Three different atoms in a one-dimensional trap

Atoms A, B and C of masses 2, 3 and 2 move on a continuous line, each in a harmonic trap with ħ = ω = 1. Pairs repel by gδ(x − x′), with g(AB) = 3, g(AC) = 2 and g(BC) = 1. E is the lowest level of odd parity of the internal motion, without the centre of mass's ½.

Bounds are rounded outwards (lower ones down, upper ones up). Gaps come from the printed numbers.

In mass-scaled coordinates this is a plane oscillator, where a pair of reduced mass μ makes a δ line of strength γ = g√μ: 3√(6/5) = 3.2863 for AB, 2√1 = 2.0000 for AC and 1√(6/5) = 1.0954 for BC. Each ordering fills a wedge of angle φ, with cos²φ = (6/5) × 1/2² = 3/10 (56.789°) for BAC, cos²φ = (6/5) × (6/5)/3² = 4/25 (66.422°) for ABC and cos²φ = 1 × (6/5)/2² = 3/10 (56.789°) for ACB. Free levels are 2, 2, 4, 4, 4, 4, 6, 6, …, and hard cores on all three pairs give 1 + 180°/66.422° in ABC, so 2 ≤ E ≤ 3.710.

In the free states with (1, 0) and (0, 1) quanta along and across AB, √π V = 3.2863 × [[1, 0], [0, 0]] + 2.0000 × [[3/10, 0.4583], [0.4583, 7/10]] + 1.0954 × [[4/25, −0.3666], [−0.3666, 21/25]] ≈ [[4.062, 0.515], [0.515, 2.320]], with eigenvalues 2.179 and 4.203, so first order estimates 2 + 2.179/√π = 3.229.

Weinstein weakens each line by letting it act on only n Hermite modes. With G their free resolvent, each negative eigenvalue of 1/γ + G(ε) is a level lifted above ε. Take ε = 2.77 and the mode x exp(−x²/2), which leaves 1.27 for the motion across. On one line G = Γ(−0.385)/2Γ(0.115) = −0.2300. Between lines whose directions differ by θ, √π G = Σⱼ C(2j, j) 4⁻ʲ cos²ʲ⁻¹θ (cos²θ − 2j sin²θ)/(2j + 2 − ε):
AB and AC, θ = 56.789°: √(3/10) × [−1/0.77 − (11/20)/1.23 − (9/32)/3.23 − (351/3200)/5.23 − 0.0391/7.23 + …], so the whole series gives G = −0.5752
AB and BC, θ = 66.422°: √(4/25) × [−1/0.77 − (19/25)/1.23 − (24/125)/3.23 − (122/3125)/5.23 − 0.00735/7.23 + …], so G = −0.4479
AC and BC, θ = 180° − 56.789°: −√(3/10) × [−1/0.77 − (11/20)/1.23 − (9/32)/3.23 − (351/3200)/5.23 − 0.0391/7.23 + …], so G = 0.5752.
On AB, AC and BC, 1/γ + G = [[0.3043 − 0.2300, −0.5752, −0.4479], [−0.5752, 0.5000 − 0.2300, 0.5752], [−0.4479, 0.5752, 0.9129 − 0.2300]], with eigenvalues −0.413, −0.0090 and 1.45. Of two free levels under 2.77, none can stay, so E ≥ 2.77. At 2.82, [[0.131, −0.557, −0.436], [−0.557, 0.326, 0.557], [−0.436, 0.557, 0.739]] lifts one of two, too few.

Rayleigh–Ritz with polynomials in each wedge's polar coordinates gives upper bounds. Gaps are relative to the shift from 2, about 0.787.
n | trial functions | lower | upper | gap | time
1 | 6 | 2.77 | 2.93 | 20% | 70 ms
2 | 18 | 2.7858 | 2.7881 | 0.29% | 80 ms
4 | 60 | 2.78682 | 2.78699 | 0.022% | 90 ms
8 | 126 | 2.786952 | 2.786977 | 0.0032% | 0.16 s
16 | 270 | 2.7869723 | 2.7869764 | 0.00052% | 0.40 s
32 | 432 | 2.78697560 | 2.78697630 | 8.9×10⁻⁵% | 0.63 s
So 2.78697560 ≤ E ≤ 2.78697630. Eight modes give 2.204 without AB (whose trial ⟨V⟩ is 0.054), 2.285 without AC (whose trial ⟨V⟩ is 0.089) and 2.271 without BC (whose trial ⟨V⟩ is 0.349).

The same methods enclose the other low levels of this symmetry.
level | free | bounds (lower at n = 8) | all cores hard
second | 2 | [3.193968, 3.194028] | 1 + 180°/56.789° ≈ 4.170 in BAC
third | 4 | [4.029970, 4.029972] | 1 + 180°/56.789° ≈ 4.170 in ACB
fourth | 4 | [4.705378, 4.705453] | 3 + 180°/66.422° ≈ 5.710 in ABC
fifth | 4 | [5.09440, 5.09464] | 3 + 180°/56.789° ≈ 6.170 in BAC
sixth | 4 | [5.277340, 5.277342] | 3 + 180°/56.789° ≈ 6.170 in ACB

Scaling all couplings:
g(AB), g(AC), g(BC) | lower at n = 16 | upper
0.3, 0.2, 0.1 | 2.1165821 | 2.1165823
1.5, 1, 0.5 | 2.4817920 | 2.4817932
6, 4, 2 | 3.1323688 | 3.1323775
30, 20, 10 | 3.597309 | 3.597322